Weighted clusters for the spin-1 XY model on a modulated body-centred cubic lattice, J = (0.8, 1), Δ = 0

Spins 1 sit on an infinite body-centred cubic lattice with a periodic pattern of couplings. Its 3D cell has two sites (A1, A2), and A2(1,1,0) is A2 shifted by (1,1,0) cells. Each cell's eight bonds form two symmetry classes:
class 1, J₁ = 0.8: A1–A2, A1–A2(1,1,0), A1–A2(1,0,−1), A1–A2(0,1,−1) (making separate nets)
class 2, J₂ = 1: A1–A2(1,0,0), A1–A2(0,1,0), A1–A2(0,0,−1), A1–A2(1,1,−1) (making separate nets)
H = Σ J (SˣᵢSˣⱼ + SʸᵢSʸⱼ + Δ SᶻᵢSᶻⱼ) counts each bond once, with Δ = 0 and ħ = 1. Bound the ground-state energy per site, e.

Bounds are rounded outwards (lower ones down, upper ones up), and the levels in the term-by-term sum down. Unless stated otherwise, gaps and percentages come from the printed numbers.

Let t₁, t₂ be the means of ⟨SˣSˣ + SʸSʸ⟩ over each class and z₁, z₂ those of ⟨SᶻSᶻ⟩ over each class. Then e = 1.6 t₁ + 2t₂. One bond splits by its total Sᶻ, with levels ±√1.28, 0, −0.8, 0.8, 0 in class 1; ±√2, 0, −1, 1, 0 in class 2. Term by term, e ≥ −2 × 1.1314 − 2 × 1.4143 = −5.0914.

Any state bounds e from above. These repeat a unit along the given cell vectors, perhaps with commuting or disjoint gates on top, so that interval arithmetic can evaluate them on the infinite lattice.
optimized unit | repeated by | e ≤
two unentangled spins | (1,0,0) (0,1,0) (0,0,1) | −3.6 + 10⁻⁶
two spins with 8 commuting gates exp(−iθSᶻSᶻ), one a bond, in local axes | (1,0,0) (0,1,0) (0,0,1) | −3.6603
one 10-site cluster | (1,0,1) (1,−1,−1) (0,2,−1) | −3.6274
one 10-site and one 8-site cluster joined by six 3-site gates | (1,2,−1) (1,0,2) (1,−1,−1) | −3.6399

For Anderson's cluster bound, spread one cell's total couplings, 3.2 for t₁, 4 for t₂, 0 for z₁ and 0 for z₂, over the matching terms in a cluster, to make an operator W. Averaged over its symmetry copies, ⟨W⟩ = 2e in the ground state, so e ≥ λ/2 for its lowest eigenvalue λ. The weights can be tuned, and other terms added with weights that cancel over equivalent places, since neither changes that average. These are five of 23 clusters tried with tuned weights, each the best trade-off of bound and simplicity in its size range, except III, picked as a weaker contrast:
I, a square: A1, A2, A1(−1,0,0), A2(0,1,−1)
II, A1 with four of its eight neighbours: A1, A2, A2(1,0,0), A2(0,1,0), A2(0,0,−1)
III, a class-2 bond with two of its 14 neighbours and two further sites: A1, A2(1,0,0), A2(0,1,−1), A1(1,−1,1), A1(−1,1,−1), A2(2,−1,1)
IV, A1 with six of its eight neighbours: A1, A2(1,0,0), A2(0,1,0), A2(0,0,−1), A2(1,1,0), A2(1,0,−1), A2(0,1,−1)
V, A1 with its eight neighbours: A1, A2, A2(1,1,0), A2(1,0,−1), A2(0,1,−1), A2(1,0,0), A2(0,1,0), A2(0,0,−1), A2(1,1,−1)

The table has certified lower bounds on e, with the number of free weights in brackets. The gap is from a row's best bound to the best trial state's energy, relative to that energy's magnitude, 3.6603.
cluster | sites | bonds by class | equal weights | tuned weights | added one- and two-site terms | added three-site terms | gap | seconds
I | 4 | 2+2 | −4.2216 | none free | −4.2214 (2) | none free | 15% | 0.3
II | 5 | 1+3 | −4.0611 | none free | −4.0500 (2) | none free | 11% | 0.4
III | 6 | 2+3 | −4.1583 | −4.1156 (2) | −4.1125 (8) | −4.1125 (22) | 12% | 0.9
IV | 7 | 3+3 | −3.8901 | none free | −3.8832 (5) | −3.8832 (10) | 6.1% | 0.6
V | 9 | 4+4 | −3.8197 | none free | −3.8153 (5) | not run | 4.2% | 4
On V, tuned weights close none of the gap from −3.8197 and added one- and two-site terms 2.8%. The 5 sites of II beat the 6 of III by 0.0625.

Number the sites of V from 1 to 9. Each row's terms share its weight evenly.
for | terms | weight
t₁ | 1–2, 1–3, 1–4, 1–5 | 3.2
t₂ | 1–6, 1–7, 1–8, 1–9 | 4
z₁ | 1–2, 1–3, 1–4, 1–5 | 0
z₂ | 1–6, 1–7, 1–8, 1–9 | 0
For total Sᶻ = 0, 1, 2, 3, 4, W's lowest levels are −7.6392, −7.5867, −7.4270, −7.1523, −6.7481, and no other sector goes below the least of them. Interval Cholesky factorization proves W ≥ −7.6393, so e ≥ −3.8197.

That optimum still tells apart operators that the lattice makes equivalent. Added terms equalize the sets (a) and (b) in turn, each the best of up to four tried, using three of the five further free weights.
set | added terms | mean just before its turn | weight
(a) | (Sᶻ₁)² | 0.500 | 0.4
(a) | (Sᶻ₂)², (Sᶻ₃)², (Sᶻ₄)², (Sᶻ₅)² | 0.470 | −0.5
(a) | (Sᶻ₆)², (Sᶻ₇)², (Sᶻ₈)², (Sᶻ₉)² | 0.472 | 0.1
(b) | Sᶻ₂Sᶻ₃, Sᶻ₂Sᶻ₄, Sᶻ₂Sᶻ₅, Sᶻ₃Sᶻ₄, Sᶻ₃Sᶻ₅, Sᶻ₄Sᶻ₅ | −0.063 | −1.1
(b) | Sᶻ₆Sᶻ₉, Sᶻ₆Sᶻ₇, Sᶻ₇Sᶻ₉, Sᶻ₆Sᶻ₈, Sᶻ₇Sᶻ₈, Sᶻ₈Sᶻ₉ | −0.059 | 1.1
The four earlier weights are now 3.2, 4, 0, 0. With this rounding, W ≥ −7.6308, so e ≥ −3.8154, a gain of 0.0043. With unrounded weights, the two steps bring 72% and 28% of the gain. The table's −3.8153 comes from a separate certificate, with all five free weights tuned to seven decimals.

The best lower bound is the table's entry for V with added one- and two-site terms, whose certificate isn't printed. So −3.8153 ≤ e ≤ −3.6603, which is 0.0603 to 0.2153 below the unentangled state's −3.6. Quantum Monte Carlo on 1024 sites at temperature 1/20 gives an uncertified −3.6730 ± 0.0012, 92% of the way from the lower bound to the upper.
uncertified mean | optimum of cluster V | best trial state | difference × coefficient in e
t₁ | −1.0595 | −1.0122 | 0.0757
t₂ | −1.0601 | −1.0204 | 0.0794
z₁ | −0.0605 | −0.0289 | 0.0000
z₂ | −0.0611 | −0.0367 | 0.0000
The last column adds up to 0.1551, which differs from cluster V's gap of 0.1550 owing to rounding.

Reusing cluster IV, without added terms, at other values of Δ gives these bounds, beside its uncertified means:
Δ | e ≥ | t₁ | t₂ | z₁ | z₂
−0.6 | −3.7129 | −1.08 | −1.08 | −0.08 | −0.08
−0.4 | −3.7709 | −1.07 | −1.08 | −0.08 | −0.09
−0.2 | −3.8299 | −1.07 | −1.09 | −0.08 | −0.09
0.2 | −3.9513 | −1.07 | −1.09 | −0.07 | −0.10
0.4 | −4.0136 | −1.07 | −1.09 | −0.07 | −0.10
0.8 | −4.1416 | −1.06 | −1.09 | −0.07 | −0.11
Used as a trial state at another Δ, the original ground state has energy e + (1.6 z₁ + 2z₂)(Δ), which can't be below that row's bound. Since e ≤ −3.6603, Δ = 0.8 gives 1.6 z₁ + 2z₂ ≥ (−4.1416 + 3.6603)/0.8 ≥ −0.602 and Δ = −0.6 gives 1.6 z₁ + 2z₂ ≤ (−3.7129 + 3.6603)/(−0.6) ≤ 0.088.